A particle in a convex octagon

The vertices are A(2, 0), B(3, 0), C(7, 1), D(8, 6), E(4, 8), F(2, 8), G(1, 6) and H(0, 1). Bound the lowest eigenvalue λ of the continuum −∇² with hard walls.

Bounds are rounded outwards (lower ones down, upper ones up), and mean energies are rounded up. Gaps and errors come from the printed bounds.

Each side has a linear function d that vanishes on it, and a point's distance from it is d/|∇d|.

side | function | length | value at (4, 4) | length/distance
AB | d₁ = y | 1 | 4 | 1/4
BC | d₂ = 4y + 3 − x | √17 | 15 | 17/15
CD | d₃ = y + 34 − 5x | √26 | 18 | 13/9
DE | d₄ = 20 − x − 2y | 2√5 | 8 | 5/4
EF | d₅ = 8 − y | 2 | 4 | 1/2
FG | d₆ = 2x + 4 − y | √5 | 8 | 5/8
GH | d₇ = 5x + 1 − y | √26 | 17 | 26/17
HA | d₈ = x + 2y − 2 | √5 | 10 | 1/2

The area is S = 48, the perimeter P = 26.265, and the last column adds up to Q = 7.2322. As d₃ + d₇ = 35, the inradius is R ≤ 35/(√26 + √26) ≤ 3.433. With j = 2.4048255… the first zero of J₀, the classical inequalities for convex regions give:

name | inequality | bound
Hersch | λ ≥ (π/2R)² | 0.2093
Makai | λ ≥ (πP/4S)² | 0.1846
Faber–Krahn | λ ≥ πj²/S | 0.3785
Pólya–Szegő | λ ≤ j²Q/2S | 0.4357
Pólya | λ ≤ (πP/2S)² | 0.7388

Next, |∇ψ|² = (1/3)(∂yψ)² + (1/7)(∂xψ + 2∂yψ)² + (2/21)(3∂xψ − ∂yψ)². The longest chords in these directions are 8×(0, 1) (between F and A), (18/5)×(1, 2) (between E and (2/5, 4/5)) and (35/16)×(3, −1) (between G and (121/16, 61/16)). On a chord t×v, the squared derivative along v costs at least π²/t², so λ ≥ π²(1/192 + 25/2268 + 512/25725) ≥ 0.3566.

Barta's bound is the infimum of −∇²φ/φ for a positive φ. With φ = d₁^0.4 d₂^0.3 d₃^0.9 d₄^0.6 d₅^0.4 d₆^0.1 d₇^0.9 d₈^0.5 that ratio is

0.24/d₁² + 3.57/d₂² + 2.34/d₃² + 1.2/d₄² + 0.24/d₅² + 0.45/d₆² + 2.34/d₇² + 1.25/d₈² − 0.96/(d₁d₂) − 0.72/(d₁d₃) + 0.96/(d₁d₄) + 0.32/(d₁d₅) + 0.08/(d₁d₆) + 0.72/(d₁d₇) − 0.8/(d₁d₈) − 4.86/(d₂d₃) + 2.52/(d₂d₄) + 0.96/(d₂d₅) + 0.36/(d₂d₆) + 4.86/(d₂d₇) − 2.1/(d₂d₈) − 3.24/(d₃d₄) + 0.72/(d₃d₅) + 1.98/(d₃d₆) + 42.12/(d₃d₇) + 2.7/(d₃d₈) − 0.96/(d₄d₅) + 3.24/(d₄d₇) + 3/(d₄d₈) − 0.08/(d₅d₆) − 0.72/(d₅d₇) + 0.8/(d₅d₈) − 1.98/(d₆d₇) − 2.7/(d₇d₈).

Exact Bernstein coefficients on 27 triangles show it to be at least 0.302. At (4.1, 3.5), where d = (3.5, 12.9, 17, 8.9, 4.5, 8.7, 18, 9.1), it is 0.3029. This bound is below Faber–Krahn's.

Crouzeix–Raviart elements prove λ₂ ≥ 0.931, so Temple's bound is mean − variance/(0.931 − mean). The trial states are d₁d₂d₃d₄d₅d₆d₇d₈ times a polynomial. The mean energy and variance below belong to the polynomial that is best for Temple, and Rayleigh's upper bound has its own.

degree | terms | mean | variance | Temple | Rayleigh | gap/Rayleigh | time
0 | 1 | 0.47853 | 0.11843 | 0.2167 | 0.47853 | 55% | 10 ms
1 | 3 | 0.4853 | 0.1188 | 0.2187 | 0.4551 | 52% | 10 ms
2 | 6 | 0.47722 | 0.1097 | 0.2354 | 0.4231 | 44% | 20 ms
4 | 15 | 0.4925 | 0.09377 | 0.2786 | 0.4090 | 32% | 20 ms
6 | 28 | 0.4935 | 0.08221 | 0.3055 | 0.4041 | 24% | 30 ms
8 | 45 | 0.4929 | 0.073033 | 0.3261 | 0.4023 | 19% | 70 ms

Lehmann–Goerisch with 1261 quintic finite-element functions gives 0.4004353 ≤ λ ≤ 0.4004355. Measured from the latter, Temple's error at degree 8 is about 40 times Rayleigh's. At B, with 166.0°, ψ grows as r^1.08, but these polynomials as r².